Sums of squares for a spin-½ chain with XZX and XZ terms

Each site n ∈ ℤ has a spin ½, with Pauli matrices Xₙ, Yₙ, Zₙ, and

H = Σₙ [−XₙZₙ₊₁Xₙ₊₂ + 0.5 XₙZₙ₊₁].

Bound the ground-state energy per site, e, by writing H as a constant plus squares.

Bounds are rounded outwards (lower ones down, upper ones up), but values after ≈ are rounded to the nearest. Gaps come from the printed numbers.

Term by term, e ≥ −1.5. Anticommuting terms do better: (0.5X₁Z₂ − X₂Z₃X₄)² = 1.25, so e ≥ −√1.25 ≥ −1.119.

A square A†A has a nonnegative mean, and a Pauli string's lies in [−1, 1]. Write ≃ for equality once summed over translates.
A = 9 + 4X₁Z₂ − 8X₂Z₃X₄ has A†A = 161 + 72X₁Z₂ − 144X₂Z₃X₄ ≃ 161 + 72X₁Z₂ − 144X₁Z₂X₃.
The summand of H is then ≃ (1/144) A†A − 161/144, so e ≥ −161/144 ≈ −1.1181. That does no better than the anticommuting sets.

Matrix-product states of bond dimension χ give e ≤ −1.107884 (χ = 2) and −1.107887 (χ = 4 to 32). The best product state found has −0.750000, which puts the correlation energy at about 0.357887. Gaps to −1.107887 below are fractions of that.

A semidefinite program finds the best squares built from all strings, of limited length, in a window of sites, with leftover terms of H bounded by their size:

most factors | most sites spanned | window | strings | e ≥ | gap | time
1 | 1 | 4 | 13 | −1.5 | 110% | 0.01 s
1 | 1 | 12 | 37 | −1.5 | 110% | 0.02 s
2 | 2 | 4 | 40 | −1.10849 | 0.17% | 0.03 s
2 | 2 | 10 | 112 | −1.107951 | 0.018% | 0.3 s
2 | 3 | 6 | 100 | −1.107888 | 0.00028% | 0.2 s

So −1.107888 ≤ e ≤ −1.107887. The lower bound comes from the row (2, 3, 6), by a separate certificate that is not printed.

uncertified mean | best row's optimum | trial state
XₙZₙ₊₁Xₙ₊₂ | 0.918 | 0.918
XₙZₙ₊₁ | −0.380 | −0.380